Ising model on the breathing pyrochlore lattice, with J₁, J₂, J₃, J₄, J₄′ and h

The infinite breathing pyrochlore lattice has sites (0,0,0), (2,2,0), (2,0,2), (0,2,2), repeated with periods (5,5,0), (5,0,5) and (0,5,5), with metric R² = x² + y² + z². Each site has a spin σ = ±1, and H = Σ J σᵢσⱼ − Σ h σᵢ, counting each pair once, with couplings labelled by symmetry class.

class | R² | example | pairs per site
1 | 8 | (0,0,0) to (2,2,0) | 3/2
2 | 18 | (−3,−3,0) to (0,0,0) | 3/2
3 | 38 | (0,0,0) to (5,−3,2) | 6
4 | 50 | (0,0,0) to (−5,5,0) | 3
4′ | 50 | (0,0,0) to (5,5,0) | 3

Bound the ground-state energy per site, E₀, for (J₁, J₂, J₃, J₄, J₄′, h) = (6, −2, 2, 1, −1, 36), (−20, 5, 6, −3, 3, 4) and (20, 7, 11, 5, 3, 28).

With spatial averages M = ⟨σ⟩ and C = ⟨σᵢσⱼ⟩, the energy per site is E = (3/2)J₁C₁ + (3/2)J₂C₂ + 6J₃C₃ + 3J₄C₄ + 3J₄′C₄′ − hM. An inequality that holds in every state of a small cluster can be averaged over all the cluster's symmetry images. That makes it a linear constraint on these moments in any configuration, periodic or not. Below, a, b, c, … are the values on a cluster's sites, in order, and brackets give the classes of their pairs. Each step adds a constraint that the last optimum violates, and minimizes E again. The steps were picked from a wider search, with the final certificate known.

For (6, −2, 2, 1, −1, 36), E = −36M + 9C₁ − 3C₂ + 12C₃ + 3C₄ − 3C₄′. Term by term, E ≥ −66 at the moments (M, C₁, C₂, C₃, C₄, C₄′) = (1, −1, 1, −1, −1, 1).
On the pair a (0,0,0), b (5,−3,2) [in class 3], L₁ = ⟨(1−a)(1−b)⟩ = 1 − 2M + C₃ ≥ 0. It was −2 at the last optimum; now linear programming gives E ≥ −42 at (1, −1, 1, 1, −1, 1).
On (0,0,0), (2,2,0) [in class 1], L₂ = ⟨(1−a)(1−b)⟩ = 1 − 2M + C₁ ≥ 0. It was −2; now E ≥ −30 at (0, −1, 1, −1, −1, 1).
On the triangle a (5,2,−3), b (0,0,0), c (5,5,0) [ac in class 2; ab in 3; bc in 4′], ⟨(a+b−c)²⟩ = 3 − 2C₂ + 2C₃ − 2C₄′ ≥ 1, as the sum is odd, so L₃ = 1 − C₂ + C₃ − C₄′ ≥ 0. It was −2; now E ≥ −24 at (1, 1, 1, 1, −1, 1).
On (0,0,0), (−5,5,0) [in class 4], L₄ = ⟨(1−a)(1−b)⟩ = 1 − 2M + C₄ ≥ 0. It was −2, but (0, −1, 1, −1, −1, −1) still reaches −24.
On (0,0,0), (−5,5,0), (−5,0,5) [all pairs in class 4], (a+b+c)² ≥ 1 gives L₅ = 1 + 3C₄ ≥ 0. It was −2; now E ≥ −22 at (1/3, −1/3, 1, −1/3, −1/3, −1/3).
On the regular tetrahedron a (0,0,0), b (2,2,0), c (2,0,2), d (0,2,2) [all pairs in class 1], ⟨(a+b+c+d−1)²⟩ = 5 − 8M + 12C₁ ≥ 1, so L₆ = 1 − 2M + 3C₁ ≥ 0. It was −2/3; now E ≥ −21 at (1/2, 0, 1, 0, 0, 0).
The certificate is E + 21 = 9L₁ + (9/2)L₂ + 3L₃ + 3L₄ + (3/2)L₆, in which no term is negative. From above, a search of periodic cells suggests σ = −1 only at (0,−3,−3), (−3,0,−3), (−3,−3,0), (0,0,0), with periods (10,0,0), (0,10,0), (0,0,10) (16-site cell). Per cell 12 of 24, 0 of 24, 48 of 96, 24 of 48 and 24 of 48 pairs are antiparallel, which matches the optimum, so E₀ = −21.
Relative to the ordering energy (a uniformly random configuration’s energy minus this one’s), 21, the gap went 214%, 100%, 43%, 14%, 14%, 4.8%, 0, and dropping one constraint reopens it to 71% (L₁), 14% (L₂), 14% (L₃), 4.8% (L₄) or 4.8% (L₆). For general couplings the multipliers are 6J₃ + 3J₄′ on L₁, (3h − 3J₁ − 36J₃ − 18J₄ − 18J₄′)/4 on L₂, −3J₄′ on L₃, 3J₄ on L₄, (3J₁ + 12J₃ + 6J₄ + 6J₄′ − h)/4 on L₆ and (6J₄′ − 3J₂)/2 on (1 − C₂). Varying J₃ alone, the proof holds for 3/2 ≤ J₃ ≤ 5/2. Below 3/2 the structure is beaten by σ = +1 everywhere, with moments (1, 1, 1, 1, 1, 1).

For (−20, 5, 6, −3, 3, 4), E = −4M − 30C₁ + (15/2)C₂ + 36C₃ − 9C₄ + 9C₄′. With L₁ to L₆, E ≥ −183/2 at (0, 1, −1, −1, 1, −1).
On (−5,2,−3), (0,0,0), (−3,5,2) [all pairs in class 3], (a+b+c)² ≥ 1 gives L₇ = 1 + 3C₃ ≥ 0. It was −2; now E ≥ −413/6 at (1/3, 1, −1, −1/3, 1, −1).
On (0,0,0), (5,5,0) [in class 4′], L₈ = ⟨(1−a)(1−b)⟩ = 1 − 2M + C₄′ ≥ 0. It was −2/3; now E ≥ −135/2 at (0, 1, −1, −1/3, 1, −1).
On (5,−5,0), (0,0,0), (2,0,2) [bc in 1; ac in 3; ab in 4], (a−b+c)² ≥ 1 gives L₉ = 1 − C₁ + C₃ − C₄ ≥ 0. It was −4/3; now E ≥ −111/2 at (0, 1, −1, −1/3, −1/3, −1).
On (−3,0,−3), (−3,−3,0), (0,0,0) [all pairs in class 2], (a+b+c)² ≥ 1 gives L₁₀ = 1 + 3C₂ ≥ 0. It was −2; now E ≥ −101/2 at (0, 1, −1/3, −1/3, −1/3, −1).
On (0,0,0), (5,5,0), (2,0,2) [ac in 1; bc in 3; ab in 4′], (a+b−c)² ≥ 1 gives L₁₁ = 1 − C₁ − C₃ + C₄′ ≥ 0. It was −2/3; now E ≥ −275/6 at (1/3, 1, −1/3, −1/3, −1/3, −1/3).
On the regular tetrahedron a (0,−3,−3), b (−3,0,−3), c (−3,−3,0), d (0,0,0) [all pairs in class 2], ⟨(a+b+c+d−1)²⟩ = 5 − 8M + 12C₂ ≥ 1, so L₁₂ = 1 − 2M + 3C₂ ≥ 0. It was −2/3; now E ≥ −89/2 at (0, 1, −1/3, −1/3, −1/3, −1/3).
The certificate is E + 89/2 = 12L₇ + 9L₉ + (1/2)L₁₀ + 9L₁₁ + 2L₁₂ + 12(1 − C₁). Take σ = −1 only where y ≡ 0 mod 2 (8-site cell). Per cell 0 of 12, 8 of 12, 32 of 48, 16 of 24 and 16 of 24 pairs are antiparallel, which matches the optimum, so E₀ = −89/2.
Relative to the ordering energy, 89/2, the gap went 106%, 55%, 52%, 25%, 13%, 3.0%, 0, and dropping one constraint reopens it to 22% (L₇), 27% (L₉), 2.2% (L₁₀), 13% (L₁₁) or 3.0% (L₁₂). As C₄′ = −1/3 + (1/3)L₇ + L₁₁ − (1 − C₁), any configuration within ε of E₀ has −1/3 − (1/12)ε ≤ C₄′ ≤ −1/3 + (1/9)ε.

For (20, 7, 11, 5, 3, 28), E = −28M + 30C₁ + (21/2)C₂ + 66C₃ + 15C₄ + 9C₄′. With L₁ to L₁₂, E ≥ −99/2 at (0, −1/3, −1/3, −1/3, −1/3, −1).
On a (0,0,0), b (2,2,0), c (5,5,0), d (2,0,2), e (0,2,2), f (5,0,5) [ab, ad, ae, bd, be, de in 1; bc, df in 2; bf, cd, ce, ef in 3; cf in 4; ac, af in 4′], ⟨(a+b+c+d+e+f−1)²⟩ = 7 − 12M + 12C₁ + 4C₂ + 8C₃ + 2C₄ + 4C₄′ ≥ 1, so L₁₃ = 3 − 6M + 6C₁ + 2C₂ + 4C₃ + C₄ + 2C₄′ ≥ 0. It was −10/3; now E ≥ −71/2 at (−1, −1, −1/3, −1/3, −1/3, −1/3).
On a (0,0,0), b (2,2,0), c (5,5,0), d (2,0,2), e (0,2,2), f (5,0,5), g (0,5,5) [ab, ad, ae, bd, be, de in 1; bc, df, eg in 2; bf, bg, cd, ce, dg, ef in 3; cf, cg, fg in 4; ac, af, ag in 4′], ⟨(a+b+c+d+e+f+g)²⟩ = 7 + 12C₁ + 6C₂ + 12C₃ + 6C₄ + 6C₄′ ≥ 1, so L₁₄ = 1 + 2C₁ + C₂ + 2C₃ + C₄ + C₄′ ≥ 0. It was −8/3; now E ≥ −479/14 at (1/7, −5/21, −5/21, −1/3, −1/3, 5/7).
On a (−3,0,−3), b (−5,2,−3), c (−3,−3,0), d (0,0,0), e (−8,2,0), f (−5,5,0), g (−5,−3,2), k (−8,0,2), l (0,2,2), m (−3,5,2), o (−5,0,5), p (−3,2,5), add these lines, whose means follow the arrows:
  −4(a + b + c + d + e + f + g + k + l + m + o + p) → −48M
  4(ab + cg + dl + ek + fm + op) → 24C₁
  ac + ad + be + bf + cd + ef + gk + go + ko + lm + lp + mp → 12C₂
  3(ae + af + ag + al + bc + bd + bk + bm + ck + cl + co + dg + dm + dp + eg + em + eo + fk + fl + fp + gp + kp + lo + mo) → 72C₃
  5(ak + am + bg + bl + ce + cp + df + do + ep + fo + gl + km) → 60C₄
Over 2¹² states the least sum is −40, so L₁₅ = 10 − 12M + 6C₁ + 3C₂ + 18C₃ + 15C₄ ≥ 0. It was −34/7; now E ≥ −823/26 at (5/39, −29/117, 1, −1/3, −31/117, −67/117).
On a (0,−5,−5), b (2,−3,−5), c (−5,0,−5), d (−3,2,−5), e (2,−5,−3), f (0,−3,−3), g (−3,0,−3), k (−5,2,−3), l (−5,−5,0), m (−3,−3,0), o (0,0,0), p (2,2,0), r (−3,−5,2), s (−5,−3,2), t (2,0,2), u (0,2,2), add:
  −3(a + b + c + d + e + f + g + k + l + m + o + p + r + s + t + u) → −48M
  2(ab + ae + be + cd + ck + dk + lr + ls + pt + pu + rs + tu) + af + bf + cg + dg + ef + gk + lm + mr + ms + op + ot + ou → 36C₁
  ag + am + bg + bo + cf + cm + df + do + em + eo + fl + fp + fr + ft + gl + gp + gs + gu + km + ko + mt + mu + or + os → 24C₃
  ac + al + bd + bp + cl + dp + er + et + ks + ku + rt + su → 12C₄
Over 2¹⁶ states the least sum is −24, so L₁₆ = 2 − 4M + 3C₁ + 2C₃ + C₄ ≥ 0. It was −22/117; now E ≥ −6607/210 at (17/105, −1/7, 31/35, −1/3, −9/35, −71/105).
On the sites of L₁₄, ⟨(2a+b+c+d+e+f+g−1)²⟩ = 11 − 16M + 18C₁ + 6C₂ + 12C₃ + 6C₄ + 12C₄′ ≥ 1, so L₁₇ = 5 − 8M + 9C₁ + 3C₂ + 6C₃ + 3C₄ + 6C₄′ ≥ 0. It was −184/105; now E ≥ −5969/190 at (11/95, −67/285, 121/285, −1/3, −47/285, −7/57).
The certificate is E + 5969/190 = (1158/95)L₇ + (273/95)L₁₃ + (294/95)L₁₄ + (10/19)L₁₅ + (201/190)L₁₆ + (1/38)L₁₇. Take σ = −1 only at (2,0,−8), (0,2,−8), (−3,0,−3), (0,7,−3), (−3,−3,0), (0,0,0), (2,2,0), (0,10,0), (0,−3,7), (−3,0,7), with periods (5,−5,0), (10,10,0), (5,0,15) (24-site cell). Per cell 22 of 36, 14 of 36, 96 of 144, 36 of 72 and 32 of 72 pairs are antiparallel, and the moments are (1/6, −2/9, 2/9, −1/3, 0, 1/9), so −5969/190 ≤ E₀ ≤ −30. The gap, (294/95)·(2/9) + (10/19)·(4/3) + (1/38)·1 = 269/190, comes from L₁₄ = 2/9, L₁₅ = 4/3 and L₁₇ = 1. The search did not close it.
Relative to the ordering energy, 30, the gap went 65%, 18%, 14%, 5.5%, 4.9%, 4.7%, and dropping one constraint widens it to 55% (L₇), 11% (L₁₃), 17% (L₁₄), 12% (L₁₅), 4.9% (L₁₆) or 4.9% (L₁₇). The simpler choice of σ = −1 only where y ≡ 0, 7 mod 10 (8-site cell) has moments (0, −1/3, 1, −1/3, −1/3, −1/3), so the certificate's nonzero term is L₁₃ = 2/3, and it lies (273/95)·(2/3) = 182/95 above the lower bound.

The searches whose results were kept took 3 s.